The dipole moment μ_z of trans-HNPH from density matrices under an energy cap

HNPH is a chain H–N–P–H′ with dihedral angle τ (0° is cis), with z pointing from N to P and H in the yz plane on the +y side. It has N–H = 1.03 Å, N–P = 1.59 Å, P–H′ = 1.45 Å, ∠HNP = 109°, ∠H′PN = 99° and τ = 180°. Ĥ is the Coulomb Hamiltonian of 8 electrons (16 more are frozen) in 8 orbitals: 8a′² 9a′² 2a″² 10a′² of Hartree–Fock (RHF) in cc-pVDZ, and the 4 virtual combinations closest to the STO-3G space. Its rounded integrals define a finite-basis problem, not the continuum one. Energies are in mEh, with totals counted from E(RHF) = −396.302 Eh. The Fock levels are 8a′ −571 (46% on N), 9a′ −531 (50% on N), 2a″ −416 (59% on N), 10a′ −376 (50% on P), 3a″ 152 (59% on P), 11a′ 406 (57% on P), 12a′ 520 (44% on P) and 13a′ 618 (41% on N). Percentages are uncertified weights of orbitals on atoms and, below, of vectors in excitations i → a of the RHF determinant (only the largest are listed).

ψ is the lowest of 924 ¹A′ states (in Cs), and A is the dipole moment μ_z, Σqz over all charges q, about the centre of nuclear charge (in D). Operators are projected on these states. Enclose ⟨A⟩ in ψ by semidefinite programs over the 616 elements of the one- and two-electron density matrices, given the electron number N, the spin S and an upper bound U on the energy. Bounds are rounded outwards. Widths are taken from the printed bounds; other table entries, intermediate steps and diagnostics use unrounded values.

The one-electron matrix of A has the rounded eigenvalues −4.6, −2.88, −2.25, −1.85, 2.93, 4.81, 5.39, 6.73, and the frozen electrons add −7.58. Filling the unrounded ones from either end with 4 pairs gives A₋ = −30.8 ≤ A ≤ A₊ = 32.2. Shell by shell, RHF gives −7.580 (frozen electrons) + 2×1.354 (8a′) + 2×1.710 (9a′) + 2×2.178 (2a″) − 2×0.861 (10a′) ≈ 1.18. Every state has ⟨O†O⟩ ≥ 0 for O ~ aa (D), a†a† (Q) and a†a (G), and ⟨O†O + OO†⟩ ≥ 0 for aaa (T1). For O ~ a†a that keep its spin and spatial symmetry, the eigenstate ψ also obeys 16 Brillouin equations ⟨[Ĥ, O]⟩ = 0 (B) and, being the lowest, stability, ⟨[O†, [Ĥ, O]]⟩ ≥ 0 (St). So ⟨A⟩ lies between the extremes of A over all density matrices that pass these tests and have ⟨Ĥ⟩ ≤ U; no gap is needed. With U = −71.77, from full CI, verified dual solutions give these intervals, whose widths are in units of 0.282, the distance from RHF's 1.184 to the uncertified true 0.902:
conditions | largest block | seconds | energy ≥ | ⟨A⟩ | width
D and occupations ≤ 2 | 24 | 1.0 | −2178 | [−16.1, 18.3] | 120
DQ | 24 | 1.1 | −728 | [−8.8, 9.5] | 65
DQG | 40 | 3.2 | −83 | [−0.6, 2.4] | 11
DQG + B | 40 | 2.9 | −83 | [0.47, 1.31] | 3.0
DQG + T1 | 94 | 12 | −75.3 | [0.0, 1.8] | 6.4
DQG + T1 + B | 94 | 12 | −75.3 | [0.66, 1.11] | 1.6

B removes 72% of the DQG width. It cannot raise the energy bound, since the relaxed set is closed under orbital rotations. T1 takes the distance from that bound to U from 11.23 to 3.53, for which a square-root law predicts a width of 3×√(3.53/11.23) ≈ 1.7; it is 1.8. Keeping occupations between 0 and 2, DQG + B gives [0.3, 1.5] without D, [0.2, 1.5] without Q and [−7.4, 7.4] without G.

On states of this N and S, with the squares O†O sorted by O's spin, the DQG certificates read, with rounded multipliers, A + 0.6 ⪰ 0.0689(U − Ĥ) + squares, whose mean in ψ includes 66% from singlet G, 16% from triplet G and 6.7% from singlet D; and 2.4 − A ⪰ 0.0691(U − Ĥ) + squares, whose mean in ψ includes 66% from singlet G, 14% from triplet G and 7.4% from singlet D. DQG's extreme one-electron density matrices (uncertified) differ most in:
element | of A | at the minimum | in ψ | at the maximum
2a″–3a″ | 3.42 | −0.139 | −0.026 | 0.100
10a′–11a′ | 1.51 | −0.087 | −0.022 | 0.026
8a′–12a′ | 2.18 | −0.029 | 0.021 | 0.076
10a′–13a′ | 1.09 | −0.010 | 0.022 | 0.061
The minimum has |⟨[Ĥ, O]⟩| = 180 for the rotation of 2a″ into 3a″, and a violated doublet T1 condition, led by a(8a′) a(8a′) a(11a′). The maximum has |⟨[Ĥ, O]⟩| = 180 for the rotation of 2a″ into 3a″, and a violated doublet T1 condition, led by a(8a′) a(8a′) a(11a′).

Looser caps give these intervals, beside the extremes over genuine states under the same cap:
cap U | all ¹A′ states (uncertified) | DQG | DQG + B | DQG + B + St
none | – | [−30.8, 32.2] | [−29.7, 30.0] | [−11.5, 12.6]
0 (RHF) | [−2.9, 4.7] | [−3.2, 5.0] | [−0.7, 2.3] | [−0.7, 2.3]
−68.4 (CISD) | [0.1, 1.7] | [−0.8, 2.6] | [0.39, 1.38] | [0.39, 1.38]
−71.77 (full CI) | [0.860, 0.945] | [−0.6, 2.4] | [0.47, 1.31] | [0.47, 1.31]

Under the RHF and CISD caps, DQG + B gives a narrower interval than perfect knowledge of which density matrices belong to states would. With no cap, B and St leave 38% of DQG's interval, and B alone 95%. The RHF value, 1.184, is first excluded by DQG + T1 + B, and that proves that correlation in this space lowers ⟨A⟩ by 0.07 to 0.53 D. ⟨A⟩ is positive, as DQG + B is the first to prove.